Temple's inequality for a hindered plane rotor

(a) A plane rotor has H = −d²/dθ² + V with V = (1/5) cos 2θ − (1/10) cos 3θ, on 2π-periodic functions and in units of its rotational constant. E₀ is its lowest energy among states odd in θ. Enclose E₀ from the mean and variance of H in simple states, with a proved bound on the next level.
(b) As in (a), with V = cos 2θ − (1/10) cos 3θ.
(c) As in (a), with V = 2 cos 2θ − (1/10) cos 3θ.

Bounds are rounded outwards (lower ones down, upper ones up), ρ is rounded down, and energy variances are rounded up. Gaps and percentages come from the rounded numbers as printed.

(a) Writing ψ = f(θ) sin θ turns H into −∇² + V on f, where ∇²f = f″ + 2f′ cot θ, with weight sin²θ, and V gains the constant 1. With c = cos θ ∈ [−1, 1] and the constant 1 included, V = −2c³/5 + 2c²/5 + 3c/10 + 4/5.

Let E₁ be the next level in this sector. Without V, level n is n(n + 2). Since
  V − 3/4 = −2c³/5 + 2c²/5 + 3c/10 + 1/20 = (c + 1/4)²(23/40 − 2c/5) + (1/40)(c + 3/4)² ≥ 0
min–max gives E₁ ≥ 3 + 3/4 = 15/4.

If E₁ ≥ ρ, then (H − E₀)(H − ρ) ≥ 0, so a state of mean energy η < ρ and variance σ² gives Temple's bounds η − σ²/(ρ − η) ≤ E₀ ≤ η. Take ρ = 15/4.

For f = 1, (H − 4/5)f = −2c³/5 + 2c²/5 + 3c/10. Averaging over the normalized measure, ⟨cⁿ⁺²⟩/⟨cⁿ⟩ = (n + 1)/(n + 4) and odd moments vanish, so ⟨c²⟩ = 1/4, ⟨c⁴⟩ = 1/8 and ⟨c⁶⟩ = 5/64. Then
  (f, (H − 4/5)f) = ⟨−2c³/5 + 2c²/5 + 3c/10⟩ = 1/10
  ‖(H − 4/5)f‖² = ⟨4c⁶/25 − 8c⁵/25 − 2c⁴/25 + 6c³/25 + 9c²/100⟩ = 1/80 − 1/100 + 9/400 = 1/40
so η = 4/5 + 1/10 = 9/10 and σ² = 1/40 − (1/10)² = 3/200. Thus E₀ ≥ 9/10 − (3/200)/(15/4 − 9/10) = 17/19 > 0.8947.

So 0.8947 ≤ E₀ ≤ 0.9000, a gap of 0.46% of the height above the bottom of the well (1.14). Numerically (uncertified) E₀ ≈ 0.89778. On the same scale the lower bound misses it by 0.27%, and the upper by 0.19%. With the numerical E₁ ≈ 4.000 for ρ, this state would give about 0.89516 (uncertified).

(b) With c = cos θ ∈ [−1, 1] and the constant 1 included, V = −2c³/5 + 2c² + 3c/10.

Without V, level n is n(n + 2). Since
  V + 1/50 = −2c³/5 + 2c² + 3c/10 + 1/50 = (9/8)(c + 2/15)² + c²(7/8 − 2c/5) ≥ 0
min–max gives E₁ ≥ 3 − 1/50 = 149/50.

Take ρ = 29/10.

For f = 1, Hf = −2c³/5 + 2c² + 3c/10. Averaging over the normalized measure, ⟨cⁿ⁺²⟩/⟨cⁿ⟩ = (n + 1)/(n + 4) and odd moments vanish, so ⟨c²⟩ = 1/4, ⟨c⁴⟩ = 1/8 and ⟨c⁶⟩ = 5/64. Then
  (f, Hf) = ⟨−2c³/5 + 2c² + 3c/10⟩ = 1/2
  ‖Hf‖² = ⟨4c⁶/25 − 8c⁵/5 + 94c⁴/25 + 6c³/5 + 9c²/100⟩ = 1/80 + 47/100 + 9/400 = 101/200
so η = 1/2 and σ² = 101/200 − (1/2)² = 51/200. Thus E₀ ≥ 1/2 − (51/200)/(29/10 − 1/2) = 63/160 > 0.393.

So 0.393 ≤ E₀ ≤ 0.500, a gap of 7.2% of the height above the bottom of the well (1.48). Numerically (uncertified) E₀ ≈ 0.4697. On the same scale the lower bound misses it by 5.2%, and the upper by 2.0%. With the numerical E₁ ≈ 3.980 for ρ, this state would give about 0.4267 (uncertified).

(c) With c = cos θ ∈ [−1, 1] and the constant 1 included, V = −2c³/5 + 4c² + 3c/10 − 1.

Without V, level n is n(n + 2). Since
  V + 51/50 = −2c³/5 + 4c² + 3c/10 + 1/50 = (9/8)(c + 2/15)² + c²(23/8 − 2c/5) ≥ 0
min–max gives E₁ ≥ 3 − 51/50 = 99/50.

Take ρ = 23/12.

For f = 1, (H + 1)f = −2c³/5 + 4c² + 3c/10. Averaging over the normalized measure, ⟨cⁿ⁺²⟩/⟨cⁿ⟩ = (n + 1)/(n + 4) and odd moments vanish, so ⟨c²⟩ = 1/4, ⟨c⁴⟩ = 1/8 and ⟨c⁶⟩ = 5/64. Then
  (f, (H + 1)f) = ⟨−2c³/5 + 4c² + 3c/10⟩ = 1
  ‖(H + 1)f‖² = ⟨4c⁶/25 − 16c⁵/5 + 394c⁴/25 + 12c³/5 + 9c²/100⟩ = 1/80 + 197/100 + 9/400 = 401/200
so η = −1 + 1 = 0 and σ² = 401/200 − 1² = 201/200. Thus E₀ ≥ −(201/200)/(23/12) = −603/1150 > −0.5244.

For f = 1 − 2c²/5, Hf = 4c⁵/25 − 8c⁴/5 − 13c³/25 + 6c²/5 + 3c/10 − 1/5. With ⟨c⁸⟩ = 7/128 and ⟨c¹⁰⟩ = 21/512 as well,
  ‖f‖² = ⟨4c⁴/25 − 4c²/5 + 1⟩ = 1/50 − 1/5 + 1 = 41/50
  (f, Hf) = ⟨−8c⁷/125 + 16c⁶/25 + 46c⁵/125 − 52c⁴/25 − 16c³/25 + 32c²/25 + 3c/10 − 1/5⟩ = 1/20 − 13/50 + 8/25 − 1/5 = −9/100
  ‖Hf‖² = ⟨16c¹⁰/625 − 64c⁹/125 + 1496c⁸/625 + 256c⁷/125 − 2171c⁶/625 − 284c⁵/125 + 221c⁴/125 + 116c³/125 − 39c²/100 − 3c/25 + 1/25⟩ = 21/20000 + 1309/10000 − 2171/8000 + 221/1000 − 39/400 + 1/25 = 963/40000
so η = (−9/100)/(41/50) = −9/82 and σ² = (963/40000)/(41/50) − (9/82)² < 0.0174. Thus E₀ ≥ −9/82 − 0.0174/(23/12 + 9/82) > −0.1184.

So −0.1184 ≤ E₀ ≤ −0.1097, a gap of 0.46% of the height above the bottom of the well (1.89). Numerically (uncertified) E₀ ≈ −0.11109. On the same scale the lower bounds −0.5244 and −0.1184 miss it by 22% and 0.39%, and the upper bounds 0.0000 and −0.1097 by 5.9% and 0.074%. With the numerical E₁ ≈ 3.918 for ρ, the last state would give about −0.11408 (uncertified).